Order of two Bloch levels at H in a body-centred cubic lattice with space group I432

A particle in the infinite continuum has H = −∇² + V, with

V = −0.3 C₁ − 0.3 C₂
C₁ = cos(x + y) + cos(x − y) + cyclic
C₂ = sin 3x sin 2y sin z − sin 3x sin y sin 2z + cyclic

Lengths are in units of a/2π and energies of (2πħ/a)²/2m, for a cube of side a. Reciprocal vectors G = (h, j, l) have integer entries with h + j + l even, and |G|² = h² + j² + l².

At Bloch vector k = (1, 0, 0), sector A is odd under (x, y, z) → (−x, y, −z) and (−x, z, y). Sector B is even under (−x, −z, −y) and (−y, −z, x). Bound their lowest levels, E_A and E_B, and Δ = E_B − E_A. “+ cyclic” adds the two images, under x → y → z → x, of all the terms before it in its sum.

Bounds are rounded outwards (lower ones down, upper ones up). Percentages, and bounds on Δ for this V, come from the printed numbers.

Term by term V ≥ −(0.3×6 + 0.3×6) = −3.6, and subdividing the cell proves V ≥ v = −1.81.

Sector A has symmetrized waves of kinetic energy 1, 3, 5, …, of which 20 are needed.

function | kinetic energy t | mean square
f₁ = sin x | 1 | 1/2
f₂ = sin x cos y cos z | 3 | 1/8
f₃ = sin 2x cos y + sin 2x cos z | 5 | 1/2
f₄ = sin x cos 2y + sin x cos 2z | 5 | 1/2
f₅ = sin 2y sin z − sin y sin 2z | 5 | 1/2
f₆ = cos 2x sin 2y sin z − cos 2x sin y sin 2z | 9 | 1/4
f₇ = sin 2x cos 2y cos z + sin 2x cos y cos 2z | 9 | 1/4
f₈ = sin x cos 2y cos 2z | 9 | 1/8
f₉ = cos x sin 3y sin z − cos x sin y sin 3z | 11 | 1/4
f₁₀ = sin 3y sin 2z − sin 2y sin 3z | 13 | 1/2
f₁₁ = cos 2x sin 3y sin 2z − cos 2x sin 2y sin 3z | 17 | 1/4
f₁₂ = sin 4y sin z − sin y sin 4z | 17 | 1/2
f₁₃ = cos 3x sin 3y sin z − cos 3x sin y sin 3z | 19 | 1/4
f₁₄ = cos 4x sin 2y sin z − cos 4x sin y sin 2z | 21 | 1/4
f₁₅ = cos 2x sin 4y sin z − cos 2x sin y sin 4z | 21 | 1/4
f₁₆ = cos x sin 4y sin 2z − cos x sin 2y sin 4z | 21 | 1/4
f₁₇ = sin 4y sin 3z − sin 3y sin 4z | 25 | 1/2
f₁₈ = cos 4x sin 3y sin 2z − cos 4x sin 2y sin 3z | 29 | 1/4
f₁₉ = cos 3x sin 4y sin 2z − cos 3x sin 2y sin 4z | 29 | 1/4
f₂₀ = cos 2x sin 4y sin 3z − cos 2x sin 3y sin 4z | 29 | 1/4

C₁f₁ = 2 f₂ + f₃
C₂f₁ = (1/2) f₆ − (1/2) f₉ + (1/2) f₁₀ − (1/2) f₁₁ + (1/2) f₁₃ − (1/2) f₁₄
Vf₁ = −0.6 f₂ − 0.3 f₃ − 0.15 f₆ + 0.15 f₉ − 0.15 f₁₀ + 0.15 f₁₁ − 0.15 f₁₃ + 0.15 f₁₄
C₁f₂ = (1/2) f₁ + (1/2) f₃ + (1/2) f₄ + (1/2) f₇ + (1/2) f₈
C₂f₂ = (1/8) f₅ − (1/4) f₆ − (1/8) f₁₀ + (1/4) f₁₁ + (1/8) f₁₂ + (1/8) f₁₄ − (1/8) f₁₅ − (1/8) f₁₆ + (1/8) f₁₇ − (1/8) f₁₈ + (1/8) f₁₉ − (1/8) f₂₀
Vf₂ = −0.15 f₁ − 0.15 f₃ − 0.15 f₄ − 0.0375 f₅ + 0.075 f₆ − 0.15 f₇ − 0.15 f₈ + 0.0375 f₁₀ − 0.075 f₁₁ − 0.0375 f₁₂ − 0.0375 f₁₄ + 0.0375 f₁₅ + 0.0375 f₁₆ − 0.0375 f₁₇ + 0.0375 f₁₈ − 0.0375 f₁₉ + 0.0375 f₂₀

So f₁ has energy θ = 1, and squared couplings (after normalization) w₂ = 0.6²/4 = 0.09, w₃ = 0.3² = 0.09, w₆ = 0.15²/2 = 0.01125, w₉ = 0.15²/2 = 0.01125, w₁₀ = 0.15² = 0.0225, w₁₁ = 0.15²/2 = 0.01125, w₁₃ = 0.15²/2 = 0.01125 and w₁₄ = 0.15²/2 = 0.01125. Orthogonal to f₁ and f₂, H ≥ t + v ≥ 5 − 1.81 = 3.19. So E = 0.897 is a lower bound if the Schur complement of H − E on f₁ and f₂ is nonnegative. Each other function lowers that by at most the product of its couplings over t + v − E, which leaves 1/2 × [[a, b], [b, c]], with
a = 0.103 − 0.09/2.293 − 0.01125/6.293 − 0.01125/8.293 − 0.0225/10.293 − 0.01125/14.293 − 0.01125/16.293 − 0.01125/18.293 ≥ 0.0563
c = 0.52575 − (297/6400)/2.293 − 0.0196875/6.293 − (9/6400)/10.293 − (27/6400)/14.293 − (27/12800)/18.293 − (9/6400)/22.293 − (27/12800)/26.293 ≥ 0.5016
|b| = |−0.15 − 0.045/2.293 + 0.005625/6.293 + 0.005625/10.293 + 0.005625/14.293 + 0.0028125/18.293| ≤ 0.1677
As a > 0 and ac ≥ b², E_A ≥ 0.897. From above, f₁ + u f₂ has energy (1 − 0.3 u + 0.75 u²)/(1 + 0.25 u²), and u = 0.29 gives E_A ≤ 0.956.

Sector B starts at t = 1, 3, 5, …, of which six are needed.

function | t | mean square
g₁ = cos x + cos y + cos z | 1 | 3/2
g₂ = cos x cos y cos z | 3 | 1/8
g₃ = cos 2x cos y + cos 2x cos z + cyclic | 5 | 3/2
g₄ = cos 2x cos 2y cos z + cyclic | 9 | 3/8
g₅ = sin 4x sin 2y sin z − sin 4x sin y sin 2z + cyclic | 21 | 3/4
g₆ = sin 4x sin 3y sin 2z − sin 4x sin 2y sin 3z + cyclic | 29 | 3/4

C₁g₁ = 2 g₁ + 6 g₂ + g₃
C₂g₁ = (1/2) g₅
Vg₁ = −0.6 g₁ − 1.8 g₂ − 0.3 g₃ − 0.15 g₅
C₁g₂ = (1/2) g₁ + (1/2) g₃ + (1/2) g₄
C₂g₂ = −(1/8) g₅ + (1/8) g₆
Vg₂ = −0.15 g₁ − 0.15 g₃ − 0.15 g₄ + 0.0375 g₅ − 0.0375 g₆

Here θ = 1 − 0.6 = 0.4, and w₂ = 1.8²/12 = 0.27, w₃ = 0.3² = 0.09 and w₅ = 0.15²/2 = 0.01125. Keeping g₁ and g₂, with E = 0.245 below 5 − 1.81:
a = 0.155 − 0.09/2.945 − 0.01125/18.945 ≥ 0.1238
c = 551/2400 − 0.0225/2.945 − 0.005625/6.945 − (9/12800)/18.945 − (9/12800)/26.945 ≥ 0.221
|b| = |−0.15 − 0.045/2.945 + 0.0028125/18.945| ≤ 0.1652
As a > 0 and ac ≥ b², E_B ≥ 0.245. From above, g₁ + u g₂ has energy (0.4 − 0.3 u + 0.25 u²)/(1 + (1/12) u²), and u = 0.67 gives E_B ≤ 0.301.

So far −0.711 ≤ Δ ≤ −0.596, which already puts B lower. Now let P project on a sector's n functions of least kinetic energy, listed above or not. Ritz's upper bound ignores the rest. Schur's lower bound keeps the couplings to them, but lowers V to −1.81 among them. Aronszajn's lowers W = V + 1.81 ≥ 0 to WP(PWP)⁻¹PW, and also bounds the second level, which Temple's inequality needs.

sector | n | Ritz (upper) | Schur | Aronszajn | Temple | (upper − best lower)/splitting | time
A | 1 | 1.00 | 0.75 | 0.77 | 0.37 | 35% | 5 ms
A | 5 | 0.9242 | 0.9177 | 0.9178 | 0.8919 | 0.97% | 6 ms
A | 12 | 0.9217 | 0.9184 | 0.9184 | 0.9003 | 0.50% | 6 ms
A | 30 | 0.918886 | 0.918872 | 0.918872 | 0.918729 | 0.0021% | 10 ms
B | 1 | 0.40 | 0.11 | 0.16 | 0.09 | 37% | 4 ms
B | 3 | 0.2634 | 0.2619 | 0.2619 | 0.2581 | 0.23% | 4 ms
B | 7 | 0.26241 | 0.26209 | 0.26209 | 0.26020 | 0.049% | 4 ms
B | 16 | 0.2621255 | 0.2621212 | 0.2621212 | 0.2620817 | 0.00065% | 4 ms

Hence −0.6567648 ≤ Δ ≤ −0.6567465, and B is lower. Among all the levels at this k (uncertified), E_A is shared by bands 2 to 4 and E_B is band 1.

First-order perturbation theory gives Δ = −0.6. Second order gives 1 − 0.09/2 − 0.09/4 − 0.01125/8 − 0.01125/10 − 0.0225/12 − 0.01125/16 − 0.01125/18 − 0.01125/20 ≈ 0.9262 for A, which is provably too high, by about 1.1% of |Δ|. For B it gives 0.4 − 0.27/2 − 0.09/4 − 0.01125/20 ≈ 0.2419, which is provably too low, by about 3.1% of |Δ|.

With λV in place of V, the two unrounded second-order sums predict Δ ≈ −0.6 λ − 0.08427 λ².

λ | predicted | certified Δ
−1 | 0.516 | [0.489, 0.490]
0.25 | −0.155 | [−0.155, −0.154]
0.5 | −0.321 | [−0.318, −0.317]
1 | −0.684 | [−0.657, −0.656]
2 | −1.54 | [−1.34, −1.33]
4 | −3.75 | [−2.43, −2.42]